Choosing moments to bound the energy of a 10-site piece of the triangular lattice in the Hubbard model

The sites, with one orbital each, lie on a triangular grid:

 1   2   3       4
   5       6   7
 8   9  10

The 12 nearest-neighbour bonds are 1–2–3, 6–7, 8–9–10, 1–5, 2–5, 3–6, 4–7, 5–8, 5–9 and 6–10. The Hamiltonian is H = −t Σ hᵢⱼ + U Σ nᵢ↑nᵢ↓, where hᵢⱼ = Σσ (c†ᵢσ cⱼσ + h.c.) hops along a bond. Here t = 1 and U = 4, so energies are in units of t.

E₀ is the lowest energy of this finite lattice model with six electrons. Which of 11 families of constraints raise a lower bound on it most cheaply?

Bounds are rounded outwards (lower ones down, upper ones up), and in the table of candidates, shares between 1.5% and 2% are rounded down. Unless stated otherwise, gaps and percentages come from the printed numbers.

The one-electron levels are −2.744, −1.806, −1.414, −0.810, 0, 0.517, 1.183, 1.414, 1.523 and 2.137, so six free electrons close a shell below a gap of 0.604, at a total of −11.93. With the interaction, the best determinant found, which breaks spin symmetry with |n↑ − n↓| up to 0.49, gives E₀ ≤ −8.379, and a Lanczos vector of spin 0 over 14,400 determinants gives E₀ ≤ −9.411. Their difference, 1.032, serves as the correlation energy.

A ground state makes the matrix ⟨A†B⟩ positive semidefinite for A, B in any list of operators, and has ⟨A†(Σnᵢ − 6)⟩ = 0, so the least ⟨H⟩ under these conditions is a lower bound. The first list has 1, cᵢσ, nᵢ, nᵢ↑nᵢ↓, cᵢ↑cᵢ↓, the spins Sᵢ and their adjoints. Averaging over spin rotations and the symmetry (1↔8, 2↔9, 3↔10) leaves 200 unknown moments, and the bound is −11.929, which up to rounding is no better than dropping the interaction. No state has the optimal moments found. They make site 2 empty, single and double with probabilities p₀ = 0.167, p₁ = 0.833 and p₂ = 0.000, for which Cauchy–Schwarz limits √(⟨h₁₂⟩² + ⟨h₂₃⟩² + ⟨h₂₅⟩²) to √(8p₁)(√p₀ + √p₂) = 1.05, yet they have √(1.304² + 0.986² + 0.938²) = 1.88.

At site 2 the equations of motion are
  [c₂↑, H] = −c₁↑ − c₃↑ − c₅↑ + 4n₂↓c₂↑,
  [n₂↓c₂↑, H] = 4n₂↓c₂↑ − (n₂↓c₁↑ − S⁻₂c₁↓ + c†₁↓c₂↑c₂↓) − (n₂↓c₃↑ − S⁻₂c₃↓ + c†₃↓c₂↑c₂↓) − (n₂↓c₅↑ − S⁻₂c₅↓ + c†₅↓c₂↑c₂↓).
They suggest some of these 11 candidates, each taken together with adjoints, spin-rotated images and i ↔ j:
- Hubbard operators: nᵢ↓cᵢ↑ on the 10 sites
- spin-flip hops: c†ᵢ↑cⱼ↓ on the 12 bonds
- singlet pairs: cᵢ↑cⱼ↓ − cᵢ↓cⱼ↑ on the 12 bonds
- spin-dressed electrons: Sᶻᵢcⱼ↑ + S⁻ᵢcⱼ↓ on the 12 bonds
- pair-dressed holes: c†ⱼ↓cᵢ↑cᵢ↓ on the 12 bonds
- spin twists: Sᵢ×Sⱼ on the 12 bonds
- distant hops: c†ᵢσ cₖσ′ on the 14 pairs i, k two bonds apart
- distant pairs: cᵢσ cₖσ′ on the 14 pairs i, k two bonds apart
- two-site density matrices: ρ ⪰ 0 on the 12 bonds
- three-site density matrices: ρ ⪰ 0 on the 16 connected triples
- stationarity conditions: ⟨[H, A†B]⟩ = 0, true of any eigenstate, for A and B of the form cᵢ↑ or nᵢ↓cᵢ↑

Each round tries every candidate left. The table gives the share of the remaining gap that it closes, and in brackets the moments that it adds. Of those that close at least 2% and a third of the round's largest share, the best per added moment is kept. A row ends when its family is kept. We stop after six rounds. Figures for sets whose bounds aren't printed use unrounded values.

candidate | round 1 | round 2 | round 3 | round 4 | round 5 | round 6
Hubbard operators | 64% (78) | 57% (57)
spin-flip hops | 1% (136) | 8% (122) | 1% (122) | 1% (104) | <0.1% (80) | 0% (80)
singlet pairs | 11% (100) | 14% (86) | 5% (86) | 0% (86) | 0.3% (56) | 0.1% (56)
spin-dressed electrons | 0% (251) | 26% (230) | 66% (324)
pair-dressed holes | 47% (235) | 35% (221) | 13% (321) | 16% (508) | 13% (406)
spin twists | 0% (36) | 1% (36) | 0.1% (36) | <0.1% (36) | 0% (24) | 0% (24)
distant hops | 0% (369) | 4% (369) | 0.1% (354) | 0.2% (316) | 0% (307) | 0% (307)
distant pairs | 0% (177) | 0.5% (177) | 0.1% (162) | 0.2% (162) | 0% (153) | 0% (133)
two-site density matrices | 27% (21)
three-site density matrices | 68% (647) | 56% (626) | 42% (602) | 21% (500)
stationarity conditions | 0% (99) | 1% (92) | 8% (71) | 1.5% (71) | 4% (53) | 4% (53)

round | added | moments | largest block | seconds for the kept set | E₀ ≥ | gap/correlation energy
1 | two-site density matrices | 221 | 14 | 0.1 | −11.245 | 178%
2 | Hubbard operators | 278 | 14 | 0.2 | −10.200 | 76%
3 | spin-dressed electrons | 602 | 28 | 0.3 | −9.679 | 26%
4 | three-site density matrices | 1102 | 28 | 1.2 | −9.624 | 21%
5 | pair-dressed holes | 1508 | 42 | 2.9 | −9.597 | 18%
6 | stationarity conditions | 1561 | 42 | 3.0 | −9.590 | 17%

The spin-dressed electrons work together with the two-site density matrices: they raise the bound by under 0.001 in round 1, but by 0.474 in round 2. Once the spin-dressed electrons are in, the gain from three-site density matrices falls from 0.332 to 0.055. Leaving one family out of the final set multiplies its gap by 1.00 (two-site density matrices), 1.48 (Hubbard operators), 2.1 (spin-dressed electrons), 1.21 (three-site density matrices), 1.14 (pair-dressed holes) and 1.04 (stationarity conditions).

Here are some uncertified moments of the optima found, beside the symmetry-averaged trial state's. Some spin correlations are left out.

moment | round 1 | round 2 | round 6 | trial state
⟨n₁⟩ | 0.496 | 0.551 | 0.556 | 0.605
⟨n₂⟩ | 0.666 | 0.655 | 0.671 | 0.710
⟨n₃⟩ | 0.628 | 0.592 | 0.592 | 0.557
⟨n₄⟩ | 0.431 | 0.462 | 0.440 | 0.367
⟨n₅⟩ | 0.764 | 0.663 | 0.666 | 0.661
⟨n₁↑n₁↓⟩ | 0.007 | 0.016 | 0.024 | 0.031
⟨n₂↑n₂↓⟩ | 0.016 | 0.024 | 0.051 | 0.064
⟨n₃↑n₃↓⟩ | 0.003 | 0.014 | 0.016 | 0.020
⟨n₄↑n₄↓⟩ | 0.000 | 0.002 | 0.004 | 0.004
⟨n₅↑n₅↓⟩ | 0.016 | 0.044 | 0.059 | 0.061
⟨h₁₂⟩ | 1.048 | 1.084 | 1.080 | 1.161
⟨h₁₅⟩ | 0.991 | 0.920 | 0.899 | 0.873
⟨h₂₃⟩ | 0.971 | 0.853 | 0.884 | 0.904
⟨h₂₅⟩ | 0.881 | 0.795 | 0.820 | 0.833
⟨h₃₆⟩ | 0.927 | 0.890 | 0.786 | 0.699
⟨S₁·S₂⟩ | – | – | −0.161 | −0.216
⟨S₁·S₅⟩ | – | – | −0.106 | −0.101
⟨S₂·S₃⟩ | – | – | −0.091 | −0.111
⟨S₂·S₅⟩ | – | – | −0.098 | −0.095

The mean occupations per one-electron orbital, each rounded on its own, are:

level | round 1 | round 2 | round 6 | trial state
−2.744 | 1.996 | 1.895 | 1.918 | 1.905
−1.806 | 1.957 | 1.679 | 1.753 | 1.759
−1.414 | 1.618 | 1.482 | 1.611 | 1.819
−0.810 | 0.372 | 0.830 | 0.475 | 0.208
0.000 | 0.013 | 0.060 | 0.043 | 0.081
0.517 | 0.036 | 0.027 | 0.056 | 0.052
1.183 | 0.002 | 0.011 | 0.040 | 0.048
1.414 | 0.003 | 0.003 | 0.047 | 0.065
1.523 | 0.002 | 0.012 | 0.030 | 0.031
2.137 | 0.002 | 0.002 | 0.028 | 0.031

With the multipliers checked in interval arithmetic, the families kept give −9.590 ≤ E₀ ≤ −9.411. For other values of U, here is the bracket with the first list and Hubbard operators, and the share of it that one more family closes.

U | −8 | −2 | 1 | 2 | 8 | 16
E₀ ≤ | −27.376 | −14.423 | −11.040 | −10.351 | −8.454 | −7.740
E₀ ≥ | −28.104 | −14.723 | −11.165 | −10.752 | −9.975 | −9.778
spin-flip hops | 0.3% | 0% | 0% | 1% | 1% | 0.3%
singlet pairs | 0% | 0% | 0% | 0% | 0.2% | 0.4%
spin-dressed electrons | 17% | 44% | 70% | 70% | 68% | 68%
pair-dressed holes | 18% | 18% | 29% | 23% | 9% | 7%
spin twists | 0% | 0% | 0% | 0% | 0% | 0%
distant hops | 0% | 0% | 0% | 0% | 0% | 0%
distant pairs | 0% | 0% | 0% | <0.1% | 0% | 0%
two-site density matrices | 4% | 12% | 14% | 9% | 15% | 16%
three-site density matrices | 17% | 22% | 42% | 46% | 55% | 60%
stationarity conditions | 4% | 4% | 7% | 7% | 7% | 8%